Ising trimerized chain, with J₁, J₂, J₃, J₄ and h

Each cell of an infinite trimerized chain has spins a, b and c, each ±1. A prime marks a spin of the previous cell. The energy is the sum over cells of w = J₁(ab + bc) + J₂ac′ + J₃(ab′ + bc′) + J₄(aa′ + bb′ + cc′) − h(a + b + c). Bound the least energy per cell, E₀, over all sequences, for (J₁, J₂, J₃, J₄, h) = (3, −3, 2, 2, 9), (1, 2, 2, 2, 6) and (−1, −2, 1, 1, 1).

A sequence is a walk v → v′ on 8 states, the last cell, and w(x) is the cost of appending x. For any function u, u(v′) − u(v) telescopes, so E₀ ≥ min [w + u(v′) − u(v)] over all steps. Any cycle's mean cost is an upper bound, and the best u reaches the minimum mean cycle.

For (3, −3, 2, 2, 9), no step is cheaper than appending +++ to −−−, so E₀ ≥ 6 + 3 − 4 − 6 − 27 = −28. Let fₖ(v) = min [w + fₖ₋₁(v′)], with f₀ = 0, be the least cost of k steps from v.

v | w(+++) | w(++−) | w(+−+) | w(+−−) | w(−++) | w(−+−) | w(−−+) | w(−−−) | f₁ | f₂ | f₃ | f₄
+++ | −14 | −6 | −16 | 4 | −4 | 4 | 6 | 26 | −16 | −38 | −54 | −76
++− | −16 | 0 | −10 | 18 | −18 | −2 | 0 | 28 | −18 | −38 | −60 | −76
+−+ | −22 | −14 | −16 | 4 | −4 | 4 | 14 | 34 | −22 | −38 | −60 | −76
+−− | −24 | −8 | −10 | 18 | −18 | −2 | 8 | 36 | −24 | −40 | −62 | −78
−++ | −18 | −10 | −20 | 0 | 0 | 8 | 10 | 30 | −20 | −42 | −58 | −80
−+− | −20 | −4 | −14 | 14 | −14 | 2 | 4 | 32 | −20 | −36 | −58 | −74
−−+ | −26 | −18 | −20 | 0 | 0 | 8 | 18 | 38 | −26 | −42 | −64 | −80
−−− | −28 | −12 | −14 | 14 | −14 | 2 | 12 | 40 | −28 | −44 | −66 | −82

Cutting the walk into free pieces of k steps gives E₀ ≥ min fₖ/k = −28, −22, −22, −41/2. Karp's algorithm finds the cycle (+++ +−+), which gives E₀ ≤ −19, leaving gaps of 15%, 5.1%, 5.1%, 2.5%. Gaps are relative to the full range of the energy per cell, from the minimum to the maximum mean cycle, 59. Take u = min [fₖ + 19k] over k = 0 to 4. Then no excess Δ = w + u(v′) − u(v) + 19 is negative:

v | u | Δ(+++) | Δ(++−) | Δ(+−+) | Δ(+−−) | Δ(−++) | Δ(−+−) | Δ(−−+) | Δ(−−−)
+++ | 0 | 5 | 10 | 0 | 18 | 11 | 22 | 18 | 36
++− | −3 | 6 | 19 | 9 | 35 | 0 | 19 | 15 | 41
+−+ | −3 | 0 | 5 | 3 | 21 | 14 | 25 | 29 | 47
+−− | −5 | 0 | 13 | 11 | 37 | 2 | 21 | 25 | 51
−++ | −4 | 5 | 10 | 0 | 18 | 19 | 30 | 26 | 44
−+− | −1 | 0 | 13 | 3 | 29 | 2 | 21 | 17 | 43
−−+ | −7 | 0 | 5 | 3 | 21 | 22 | 33 | 37 | 55
−−− | −9 | 0 | 13 | 11 | 37 | 10 | 29 | 33 | 59

Δ vanishes along +−+ → +++ → +−+, which repeats (+++ +−+), so E₀ = J₂ + J₄ − 2h = −19. No other cycle ties. A cheapest fault, …(+++ +−+) +−+ (+++ +−+)…, pays 3 on +−+ → +−+. Now vary h ≥ 0 alone. As E₀ is concave, certificates at the crossings and limits (not shown) prove the whole table.

a ground state | E₀ | range
(++− −−+) | −9 | 0 ≤ h ≤ 2/3
(++− −++ +−+) | (−25 − 3h)/3 | 2/3 ≤ h ≤ 22/3
(+++ +−+) | −1 − 2h | 22/3 ≤ h ≤ 14
(+++) | 13 − 3h | h ≥ 14

For (1, 2, 2, 2, 6), no step is cheaper than appending +++ to −−−, so E₀ ≥ 2 − 2 − 4 − 6 − 18 = −28.

v | w(+++) | w(++−) | w(+−+) | w(+−−) | w(−++) | w(−+−) | w(−−+) | w(−−−) | f₁ | f₂ | f₃ | f₄
+++ | −4 | 2 | −4 | 6 | −6 | 0 | −2 | 8 | −6 | −20 | −28 | −40
++− | −16 | −2 | −8 | 10 | −10 | 4 | 2 | 20 | −16 | −22 | −36 | −44
+−+ | −12 | −6 | −4 | 6 | −6 | 0 | 6 | 16 | −12 | −22 | −32 | −42
+−− | −24 | −10 | −8 | 10 | −10 | 4 | 10 | 28 | −24 | −30 | −44 | −52
−++ | −8 | −2 | −8 | 2 | −2 | 4 | 2 | 12 | −8 | −22 | −30 | −42
−+− | −20 | −6 | −12 | 6 | −6 | 8 | 6 | 24 | −20 | −26 | −40 | −48
−−+ | −16 | −10 | −8 | 2 | −2 | 4 | 10 | 20 | −16 | −26 | −36 | −46
−−− | −28 | −14 | −12 | 6 | −6 | 8 | 14 | 32 | −28 | −34 | −48 | −56

So E₀ ≥ min fₖ/k = −28, −17, −16, −14. Karp's algorithm finds the cycle (+++ −+−), which gives E₀ ≤ −10, leaving gaps of 43%, 17%, 14%, 9.5%. Gaps are relative to the full range, 42. Take u = min [fₖ + 10k] over k = 0 to 4. Then no excess Δ = w + u(v′) − u(v) + 10 is negative:

v | u | Δ(+++) | Δ(++−) | Δ(+−+) | Δ(+−−) | Δ(−++) | Δ(−+−) | Δ(−−+) | Δ(−−−)
+++ | 0 | 6 | 6 | 4 | 2 | 2 | 0 | 2 | 0
++− | −6 | 0 | 8 | 6 | 12 | 4 | 10 | 12 | 18
+−+ | −2 | 0 | 0 | 6 | 4 | 4 | 2 | 12 | 10
+−− | −14 | 0 | 8 | 14 | 20 | 12 | 18 | 28 | 34
−++ | −2 | 4 | 4 | 2 | 0 | 8 | 6 | 8 | 6
−+− | −10 | 0 | 8 | 6 | 12 | 12 | 18 | 20 | 26
−−+ | −6 | 0 | 0 | 6 | 4 | 12 | 10 | 20 | 18
−−− | −18 | 0 | 8 | 14 | 20 | 20 | 26 | 36 | 42

Δ vanishes along −+− → +++ → −+−, which repeats (+++ −+−), so E₀ = −J₂ − J₄ − h = −10. Other cycles, such as (+++ −−−), have no excess either. In all, 4 steps on 3 states lie on such cycles. The largest eigenvalue of their adjacency matrix is the root 1.4142 of x² − 2, whose logarithm, 0.347, is the residual entropy per cell. Now vary h ≥ 0 alone.

a ground state | E₀ | range
(+++ −−−) | −10 | 0 ≤ h ≤ 6
(+++ −+−) | −4 − h | 6 ≤ h ≤ 8
(+++ +−+) | 4 − 2h | 8 ≤ h ≤ 10
(+++) | 14 − 3h | h ≥ 10

For (−1, −2, 1, 1, 1), no step is cheaper than appending +++ to −−+, so E₀ ≥ −2 − 2 − 1 − 3 = −8.

v | w(+++) | w(++−) | w(+−+) | w(+−−) | w(−++) | w(−+−) | w(−−+) | w(−−−) | f₁ | f₂ | f₃ | f₄
+++ | −2 | 0 | 0 | −2 | 2 | 4 | 0 | −2 | −2 | −10 | −12 | −20
++− | −2 | 4 | 4 | 6 | −6 | 0 | −4 | −2 | −6 | −12 | −16 | −22
+−+ | −6 | −4 | 0 | −2 | 2 | 4 | 4 | 2 | −6 | −10 | −16 | −20
+−− | −6 | 0 | 4 | 6 | −6 | 0 | 0 | 2 | −6 | −10 | −16 | −20
−++ | −4 | −2 | −2 | −4 | 4 | 6 | 2 | 0 | −4 | −10 | −14 | −20
−+− | −4 | 2 | 2 | 4 | −4 | 2 | −2 | 0 | −4 | −10 | −14 | −20
−−+ | −8 | −6 | −2 | −4 | 4 | 6 | 6 | 4 | −8 | −12 | −18 | −22
−−− | −8 | −2 | 2 | 4 | −4 | 2 | 2 | 4 | −8 | −10 | −18 | −20

So E₀ ≥ min fₖ/k = −8, −6, −6, −11/2. Karp's algorithm finds the cycle (+++ −−−), which gives E₀ ≤ −5, leaving gaps of 27%, 9.1%, 9.1%, 4.5%. Gaps are relative to the full range, 11. Take u = min [fₖ + 5k] over k = 0 to 4. Then no excess Δ = w + u(v′) − u(v) + 5 is negative:

v | u | Δ(+++) | Δ(++−) | Δ(+−+) | Δ(+−−) | Δ(−++) | Δ(−+−) | Δ(−−+) | Δ(−−−)
+++ | 0 | 3 | 3 | 4 | 2 | 7 | 9 | 2 | 0
++− | −2 | 5 | 9 | 10 | 12 | 1 | 7 | 0 | 2
+−+ | −1 | 0 | 0 | 5 | 3 | 8 | 10 | 7 | 5
+−− | −1 | 0 | 4 | 9 | 11 | 0 | 6 | 3 | 5
−++ | 0 | 1 | 1 | 2 | 0 | 9 | 11 | 4 | 2
−+− | 0 | 1 | 5 | 6 | 8 | 1 | 7 | 0 | 2
−−+ | −3 | 0 | 0 | 5 | 3 | 12 | 14 | 11 | 9
−−− | −3 | 0 | 4 | 9 | 11 | 4 | 10 | 7 | 9

Δ vanishes along −−− → +++ → −−−, which repeats (+++ −−−), so E₀ = 2J₁ − J₂ − 2J₃ − 3J₄ = −5. The only other such cycles, (++− −−+) and (+−− −++), share no state with it or each other, so there is no residual entropy. Now vary h ≥ 0 alone.

a ground state | E₀ | range
(+++ −−−) | −5 | 0 ≤ h ≤ 2
(+++) | 1 − 3h | h ≥ 2